Bottom of the lowest band, from local energies, in a hexagonal lattice with space group P6₃mc

A particle in the infinite continuum has H = −∇² + V, where

V = −0.4 C₁ − 0.2 C₂
C₁ = [sin x − sin y − sin(x − y)] cos z
C₂ = [cos x + cos y + cos(x − y)] sin 2z

The coordinates are the phases bᵢ·r of the cell's reciprocal basis, so ∇² = ∂x² + ∂x∂y + ∂y² + 0.25∂z², with energies in units of ħ²b₁²/2m. Reciprocal vectors G = (h, j, l) have integer entries, and |G|² = h² + hj + j² + 0.25l². Bound the least energy E₀, which is measured from V's mean.

Bounds and percentage ranges are rounded outwards (lower limits down, upper ones up). Percentages come from the printed numbers.

Term by term V ≥ −(0.4×3 + 0.2×3) = −1.8, and subdividing the cell proves V ≥ v = −1.18. To improve on E₀ ≥ −1.18, write H = (∇ + ∇S)†·(∇ + ∇S) + ε, with S real and periodic. Here ε = V + ∇²S − |∇S|² is the local energy of exp(−S). The first term is nonnegative and annihilates exp(−S), so min ε ≤ E₀ ≤ max ε (Barta).

Build S from C₁ and C₂. Each symmetrized wave C below has −∇²C = tC, so its coefficient in ∇Cᵢ·∇Cⱼ is that in CᵢCⱼ times (tᵢ + tⱼ − t)/2.

wave | t | size at most
C₁ | 1.25 | 3
C₂ | 2 | 3
C₃ = cos x + cos y + cos(x − y) | 1 | 3
C₄ = cos 2z | 1 | 1
C₅ = [sin x − sin y − sin(x − y)] sin z | 1.25 | 3
C₆ = [cos x + cos y + cos(x − y)] cos 2z | 2 | 3
C₇ = cos(2x − y) + cos(x − 2y) + cos(x + y) | 3 | 3
C₈ = [sin x − sin y − sin(x − y)] sin 3z | 3.25 | 3
C₉ = cos 2x + cos 2y + cos(2x − 2y) | 4 | 3
C₁₀ = [cos(2x − y) + cos(x − 2y) + cos(x + y)] cos 2z | 4 | 3
C₁₁ = cos 4z | 4 | 1
C₁₂ = [sin 2x − sin 2y − sin(2x − 2y)] sin z | 4.25 | 3
C₁₃ = [cos 2x + cos 2y + cos(2x − 2y)] cos 2z | 5 | 3
C₁₄ = [cos x + cos y + cos(x − y)] cos 4z | 5 | 3
C₁₅ = [sin 2x − sin 2y − sin(2x − 2y)] sin 3z | 6.25 | 3
C₁₆ = [cos(2x − y) + cos(x − 2y) + cos(x + y)] cos 4z | 7 | 3
C₁₇ = [cos 2x + cos 2y + cos(2x − 2y)] cos 4z | 8 | 3

C₁² = 3/4 − (1/2) C₃ + (3/4) C₄ − (1/2) C₆ + (1/2) C₇ − (1/4) C₉ + (1/2) C₁₀ − (1/4) C₁₃, so |∇C₁|² = 15/16 − (3/8) C₃ + (9/16) C₄ − (1/8) C₆ − (1/8) C₇ + (3/16) C₉ − (3/8) C₁₀ + (5/16) C₁₃
C₁C₂ = −(1/2) C₅ − (1/2) C₈ + (1/4) C₁₂ + (1/4) C₁₅, so ∇C₁·∇C₂ = −(1/2) C₅ − (1/8) C₁₂ − (3/8) C₁₅
C₂² = 3/4 + (1/2) C₃ + (1/2) C₇ + (1/4) C₉ − (3/4) C₁₁ − (1/2) C₁₄ − (1/2) C₁₆ − (1/4) C₁₇, so |∇C₂|² = 3/2 + (3/4) C₃ + (1/4) C₇ + (1/4) C₁₄ + (3/4) C₁₆ + (1/2) C₁₇

For S = s₁C₁ + s₂C₂, ε has mean −0.9375 s₁² − 1.5 s₂², and its terms include C₁ times −0.4 − 1.25 s₁ and C₂ times −0.2 − 2 s₂.

The coefficients −0.32 and −0.1 would make ∇²S cancel V. Tuned for a term-by-term estimate, S = −0.26 C₁ − 0.1 C₂ gives
ε = −0.078375 − 0.075 C₁ + 0.01785 C₃ − 0.038025 C₄ + 0.026 C₅ + 0.00845 C₆ + 0.00595 C₇ − 0.012675 C₉ + 0.02535 C₁₀ + 0.0065 C₁₂ − 0.021125 C₁₃ − 0.0025 C₁₄ + 0.0195 C₁₅ − 0.0075 C₁₆ − 0.005 C₁₇.
The waves add up to at most 0.7383 in size, so E₀ ≥ −0.817.

Tuned for the true minimum, S = −0.25 C₁ − 0.097 C₂ gives
ε = −0.07270725 − 0.0875 C₁ − 0.006 C₂ + 0.01638075 C₃ − 0.03515625 C₄ + 0.02425 C₅ + 0.0078125 C₆ + 0.00546025 C₇ − 0.01171875 C₉ + 0.0234375 C₁₀ + 0.0060625 C₁₂ − 0.01953125 C₁₃ − 0.00235225 C₁₄ + 0.0181875 C₁₅ − 0.00705675 C₁₆ − 0.0047045 C₁₇.
Subdivision proves −0.312 ≤ ε ≤ 0.23 everywhere.

Since min ε is concave in S, it can be maximized numerically, and then proved by subdivision. The listed waves join S in order of their terms' sizes in the last ε above. The shortfall is measured from the upper end of −0.1181 ≤ E₀ ≤ −0.1180, which Ritz's method and a Schur complement give in 716 fully symmetric functions (the ground state is positive, so it has that symmetry).

waves in S | rounded coefficients of C₁, C₂ | E₀ ≥ | relative shortfall | time
C₁ and C₂ | −0.25, −0.097 | −0.312 | 164% | 0.1 s
+ C₅, C₁₀ | −0.28, −0.096 | −0.282 | 139% | 0.2 s
+ C₃, C₁₃, C₁₅ | −0.30, −0.097 | −0.198 | 68% | 1.1 s
+ C₄, C₆, C₉, C₁₂, C₁₆ | −0.30, −0.097 | −0.166 | 41% | 0.7 s
+ C₇, C₈, C₁₁, C₁₄, C₁₇ | −0.30, −0.097 | −0.154 | 31% | 0.7 s
+ 17 more from the previous row's ε | −0.31, −0.100 | −0.141 | 19% | 1.3 s

Second-order perturbation theory gives −0.4²×(3/4)/1.25 − 0.2²×(3/4)/2 ≈ −0.1110, which is provably too high, by 5.9% to 6.1% of |E₀|.

Scale V by λ, and compare the first row's bound and relative shortfall with those of the Schur complement on the 8 functions of least t, which lowers λV among the rest to a floor proved afresh for each λ. Barta's bounds use the unrounded coefficients.

λ | E₀ at most | floor of λV | rounded coefficients in S | Barta | Schur
0.25 | −0.0069670 | −0.294 | −0.077, −0.025 | −0.02535 (264%) | −0.0069689 (0.027%)
1 | −0.1180 | −1.18 | −0.25, −0.097 | −0.312 (164%) | −0.1206 (2.2%)
4 | −1.88 | −4.69 | −0.61, −0.28 | −2.43 (29%) | −2.80 (49%)
16 | −12.81 | −18.8 | −1.3, −0.66 | −13.56 (5.9%) | −19.0 (48%)

Barta's bound is the higher only at λ = 4 and 16.